Partition function of an Ising ferromagnet on a sawtooth ring of 6 triangles

Spins σ = ±1 on sites a to l have H = −ΣJσσ′ over 18 bonds.
J = 1: ab, ac, ak, al, bc, cd, ce, de, ef, eg, fg, gh, gi, hi, ij, ik, jk, kl
Bound ln Z at kT = 3.

Bounds are rounded outwards (lower ones down, upper ones up), and the gaps between them come from the printed numbers.

As a trial state, keep only the tree ac, bc, cd, ce, eg, fg, gi, hi, ij, ik, kl. Correlations multiply along it, with t = tanh(1/3) = 0.3215, so the other bonds' J⟨σσ⟩ are: ab via c, t²; ak via cegi, t⁵; al via cegik, t⁶; de via c, t²; ef via g, t²; gh via i, t²; jk via i, t². Gibbs–Bogoliubov adds (5t² + t⁵ + t⁶)/T to 12 ln 2 + 11 ln cosh(1/3), so ln Z ≥ 9.091. Retuning the tree's correlations gives 9.168, with ik moving most, to 0.47.

If a random tree contains each bond with probability ρ, then H is the mean of tree models with couplings J/ρ, and convexity bounds ln Z from above. With the two trees
ab, ac, ak, al, cd, ce, ef, eg, gi, hi, ij
ab, al, bc, cd, de, fg, gh, hi, ik, jk, kl
equally likely, ln Z ≤ 12 ln 2 + 4 ln cosh(1/3) + 7 ln cosh(2/3) ≤ 9.989. Over all 2,916 spanning trees, ρ is the effective resistance: 5/9 on ac, ak, ce, eg, gi, ik; 23/36 on ab, al, bc, cd, de, ef, fg, gh, hi, ij, jk, kl. That gives 9.885.

Any n sites can hold Σρ ≤ n − 1, and within that limit the best ρ evens out |J|/ρ. The densest part is the whole graph, with Σ|J| = 18 for eleven tree bonds. So ln Z ≤ 12 ln 2 + 11 ln cosh(6/11) ≤ 9.879, whatever the signs.

Splitting Z by the relative signs of some spins merges them into one, which feels the sum of their fields. Each line bounds one branch's ln Z with its own best ρ, after any constant ΣJσσ′/T among the merged spins.
a = b: field 2c + k + l; 1/3 + 11 ln 2 + ln cosh(2/3) + 9 ln cosh(5/9) ≤ 9.4883
a = −b: field k + l; −1/3 + 11 ln 2 + 10 ln cosh(1/2) ≤ 8.4925
a = b = l: field 2c + 2k; 2/3 + 10 ln 2 + 2 ln cosh(2/3) + 7 ln cosh(4/7) ≤ 9.099
a = b = −l: field 2c; 10 ln 2 + ln cosh(2/3) + 8 ln cosh(1/2) ≤ 8.100
a = −b = l: field 2k; 10 ln 2 + ln cosh(2/3) + 8 ln cosh(1/2) ≤ 8.100
a = −b = −l: field 0; −2/3 + 10 ln 2 + 8 ln cosh(1/2) ≤ 7.226
a = b = l = c: field d + e + 2k; 4/3 + 9 ln 2 + ln cosh(2/3) + 7 ln cosh(4/7) ≤ 8.86474
a = b = l = −c: field −d − e + 2k; 9 ln 2 + ln cosh(2/3) + 7 ln cosh(4/7) ≤ 7.53140
a = b = −l = c: field d + e; 2/3 + 9 ln 2 + 8 ln cosh(1/2) ≤ 7.86591
a = b = −l = −c: field −d − e; −2/3 + 9 ln 2 + 8 ln cosh(1/2) ≤ 6.53258
a = −b = l = c: field d + e + 2k; 9 ln 2 + ln cosh(2/3) + 7 ln cosh(4/7) ≤ 7.53140
a = −b = l = −c: field −d − e + 2k; 9 ln 2 + ln cosh(2/3) + 7 ln cosh(4/7) ≤ 7.53140
a = −b = −l = c: field d + e; −2/3 + 9 ln 2 + 8 ln cosh(1/2) ≤ 6.53258
a = −b = −l = −c: field −d − e; −2/3 + 9 ln 2 + 8 ln cosh(1/2) ≤ 6.53258
The table sums Z over these branches and those of further splits, giving each its own retuned tree for the lower bound. The spins are picked greedily for the upper bound, in an untimed search. Gaps are relative to ln Z − 12 ln 2, which by enumeration is 1.183.
spins merged | ln Z ≥ | ln Z ≤ | gap | time
ab | 9.238 | 9.803 | 48% | 0.1 s
abl | 9.298 | 9.736 | 37% | 0.2 s
ablc | 9.282 | 9.761 | 40% | 0.3 s
ablcd | 9.341 | 9.695 | 30% | 0.5 s
ablcde | 9.335 | 9.721 | 33% | 0.9 s
ablcdei | 9.423 | 9.629 | 17% | 2 s
ablcdeig | 9.470 | 9.554 | 7.1% | 2 s

Of six rings of 3 bonds, none is frustrated. Enumeration gives the levels −18 (×2), −14 (×12), −10 (×150), −6 (×520), … and ln Z = 9.501. Bethe's choice ρ = 1 gives 9.300, which the bounds already show to be too low. At other temperatures, without branching, ln Z is bounded as follows.
T | tree ≥ | exact | reweighted ≤
12 | 8.35 | 8.38 | 8.42
6 | 8.49 | 8.59 | 8.73
3/2 | 13.13 | 13.33 | 13.87
3/4 | 24.72 | 24.72 | 24.84